A particle in a convex heptagon

The vertices are A(7, 0), B(8, 2), C(7, 4), D(5, 5), E(2, 4), F(0, 3) and G(0, 1). Bound the lowest eigenvalue λ of the continuum −∇² with hard walls.

Bounds are rounded outwards (lower ones down, upper ones up), and mean energies are rounded up. Gaps and errors come from the printed bounds.

Each side has a linear function d that vanishes on it, and a point's distance from it is d/|∇d|.

side | function | length | value at (9/2, 5/2) | length/distance
AB | d₁ = y + 14 − 2x | √5 | 15/2 | 2/3
BC | d₂ = 18 − 2x − y | √5 | 13/2 | 10/13
CD | d₃ = 15 − x − 2y | √5 | 11/2 | 10/11
DE | d₄ = x + 10 − 3y | √10 | 7 | 10/7
EF | d₅ = x + 6 − 2y | √5 | 11/2 | 10/11
FG | d₆ = x | 2 | 9/2 | 4/9
GA | d₇ = x + 7y − 7 | 5√2 | 15 | 10/3

The area is S = 28, the perimeter P = 21.178, and the last column adds up to Q = 8.4604. As 2d₃ + d₄ + d₇ = 33, the inradius is R ≤ 33/(2√5 + √10 + 5√2) ≤ 2.245. With j = 2.4048255… the first zero of J₀, the classical inequalities for convex regions give:

name | inequality | bound
Hersch | λ ≥ (π/2R)² | 0.4895
Makai | λ ≥ (πP/4S)² | 0.3528
Faber–Krahn | λ ≥ πj²/S | 0.6488
Pólya–Szegő | λ ≤ j²Q/2S | 0.8738
Pólya | λ ≤ (πP/2S)² | 1.412

Next, |∇ψ|² = (1/10)(∂xψ + 3∂yψ)² + (1/10)(3∂xψ − ∂yψ)². The longest chords in these directions are (3/2)×(1, 3) (between D and (7/2, 1/2)) and (17/7)×(3, −1) (between F and (51/7, 4/7)). On a chord t×v, the squared derivative along v costs at least π²/t², so λ ≥ π²(2/45 + 49/2890) ≥ 0.6059.

Barta's bound is the infimum of −∇²φ/φ for a positive φ. With φ = d₁^0.5 d₂^0.7 d₃^0.1 d₄^0.9 d₅^0.1 d₆^0.8 d₇^0.9 that ratio is

1.25/d₁² + 1.05/d₂² + 0.45/d₃² + 0.9/d₄² + 0.45/d₅² + 0.16/d₆² + 4.5/d₇² − 2.1/(d₁d₂) + 4.5/(d₁d₄) + 0.4/(d₁d₅) + 1.6/(d₁d₆) − 4.5/(d₁d₇) − 0.56/(d₂d₃) − 1.26/(d₂d₄) + 2.24/(d₂d₆) + 11.34/(d₂d₇) − 0.9/(d₃d₄) − 0.06/(d₃d₅) + 0.16/(d₃d₆) + 2.7/(d₃d₇) − 1.26/(d₄d₅) − 1.44/(d₄d₆) + 32.4/(d₄d₇) − 0.16/(d₅d₆) + 2.34/(d₅d₇) − 1.44/(d₆d₇).

Exact Bernstein coefficients on 20 triangles show it to be at least 0.563. At (4.8, 2.9), where d = (7.3, 5.5, 4.4, 6.1, 5, 4.8, 18.1), it is 0.5645. This bound is below Faber–Krahn's.

Crouzeix–Raviart elements prove λ₂ ≥ 1.45, so Temple's bound is mean − variance/(1.45 − mean). The trial states are d₁d₂d₃d₄d₅d₆d₇ times a polynomial. The mean energy and variance below belong to the polynomial that is best for Temple, and Rayleigh's upper bound has its own.

degree | terms | mean | variance | Temple | Rayleigh | gap/Rayleigh | time
0 | 1 | 1.287 | 1.78 | no bound | 1.287 | – | 5 ms
1 | 3 | 0.9702 | 0.3984 | 0.1398 | 0.9364 | 85% | 9 ms
2 | 6 | 0.9192 | 0.34604 | 0.2672 | 0.8619 | 69% | 8 ms
4 | 15 | 0.8937 | 0.31043 | 0.3356 | 0.8158 | 59% | 20 ms
6 | 28 | 0.8854 | 0.26085 | 0.4233 | 0.8028 | 47% | 30 ms
8 | 45 | 0.8790 | 0.21203 | 0.5076 | 0.7988 | 36% | 50 ms

Lehmann–Goerisch with 841 quintic finite-element functions gives 0.7956445 ≤ λ ≤ 0.7956459. Measured from the latter, Temple's error at degree 8 is about 91 times Rayleigh's. At E, with 171.9°, ψ grows as r^1.05, but these polynomials as r².